Kerr modes with frequency doubling on an infinite chain with second-neighbour bonds

The a are boson annihilation operators, with no limit on the numbers n = a†a. H is the sum of h over all shifts of the site numbers. Enclose the ground-state energy per site, e₀, for
  (a) h = a₁†a₁ + 3a₁†²a₁² − (4a₁² + a₂†²a₁ + 2a₃†²a₁ + h.c.)
  (b) h = −4a₁†a₁ + 3a₁†²a₁² − (12a₁² + a₂†²a₁ + a₃†²a₁ + h.c.)
  (c) h = a₁†a₁ + 2a₁†²a₁² − (2a₁² + 4a₂†²a₁ + a₃†²a₁ + h.c.)
  (d) h = −2a₁†a₁ + 2a₁†²a₁² − (2a₁² + a₂†²a₁ + 3a₃†²a₁ + h.c.)

Bounds are rounded outwards (lower ones down, upper ones up). Percentages come from the rounded numbers as printed.

(a) With |A|² = A†A, put each term that changes the n's into a square:
  (1/2)|2a₁ − a₂²|² = 2a₁†a₁ + (1/2)a₂†²a₂² − (a₂†²a₁ + h.c.)
  |2a₁ − a₃²|² = 4a₁†a₁ + a₃†²a₃² − (2a₃†²a₁ + h.c.)
  (2/9)|−9 + 2a₁²|² = 18 + (8/9)a₁†²a₁² − (4a₁² + h.c.)
Since a†²a² = n(n − 1), what is left, up to shifts, is −18 and a function of each whole number n:
  (11/18)n₁(n₁ − 1) − 5n₁ ≥ −115/9, at n₁ = 5
The squares are nonnegative, so adding all this gives e₀ ≥ −277/9 ≥ −30.7778.

For an upper bound, take coherent states with α = (2) in every cell, which replace each a and a† by its α. Then ⟨h⟩ = 4 + 3·16 − 8·4 − 2·8 − 4·8 = −28.

Hence −30.7778 ≤ e₀ ≤ −28, a gap of 9.9% of the trial energy's depth below the vacuum (at 0).

(b) Take
  (1/3)|3a₁ − a₂²|² = 3a₁†a₁ + (1/3)a₂†²a₂² − (a₂†²a₁ + h.c.)
  (1/3)|3a₁ − a₃²|² = 3a₁†a₁ + (1/3)a₃†²a₃² − (a₃†²a₁ + h.c.)
  (12/7)|−7 + a₁²|² = 84 + (12/7)a₁†²a₁² − (12a₁² + h.c.)
What is left, up to shifts, is −84 and
  (13/21)n₁(n₁ − 1) − 10n₁ ≥ −318/7, at n₁ = 9
So e₀ ≥ −906/7 ≥ −129.4286.

For an upper bound, take coherent states with α = (2.8) in every cell. Then ⟨h⟩ = −4·7.84 + 3·61.4656 − 24·7.84 − 2·21.952 − 2·21.952 = −122.9312.

Hence −129.4286 ≤ e₀ ≤ −122.9312, a gap of 5.3% of the trial energy's depth below the vacuum (at 0).

(c) Take
  |4a₁ − a₂²|² = 16a₁†a₁ + a₂†²a₂² − (4a₂†²a₁ + h.c.)
  (1/4)|4a₁ − a₃²|² = 4a₁†a₁ + (1/4)a₃†²a₃² − (a₃†²a₁ + h.c.)
  (1/6)|−12 + a₁²|² = 24 + (1/6)a₁†²a₁² − (2a₁² + h.c.)
What is left, up to shifts, is −24 and
  (7/12)n₁(n₁ − 1) − 19n₁ ≥ −493/3, at n₁ = 17
So e₀ ≥ −565/3 ≥ −188.3334.

For an upper bound, take coherent states with α = (4) in every cell. Then ⟨h⟩ = 16 + 2·256 − 4·16 − 8·64 − 2·64 = −176.

Hence −188.3334 ≤ e₀ ≤ −176, a gap of 7.0% of the trial energy's depth below the vacuum (at 0).

(d) Take
  (1/4)|4a₁ − a₂²|² = 4a₁†a₁ + (1/4)a₂†²a₂² − (a₂†²a₁ + h.c.)
  |3a₁ − a₃²|² = 9a₁†a₁ + a₃†²a₃² − (3a₃†²a₁ + h.c.)
  (1/6)|−12 + a₁²|² = 24 + (1/6)a₁†²a₁² − (2a₁² + h.c.)
What is left, up to shifts, is −24 and
  (7/12)n₁(n₁ − 1) − 15n₁ ≥ −104, at n₁ = 13
So e₀ ≥ −128.

For an upper bound, take coherent states with α = (3.5) in every cell. Then ⟨h⟩ = −2·12.25 + 2·150.0625 − 4·12.25 − 2·42.875 − 6·42.875 = −116.375.

Hence −128 ≤ e₀ ≤ −116.375, a gap of 10% of the trial energy's depth below the vacuum (at 0).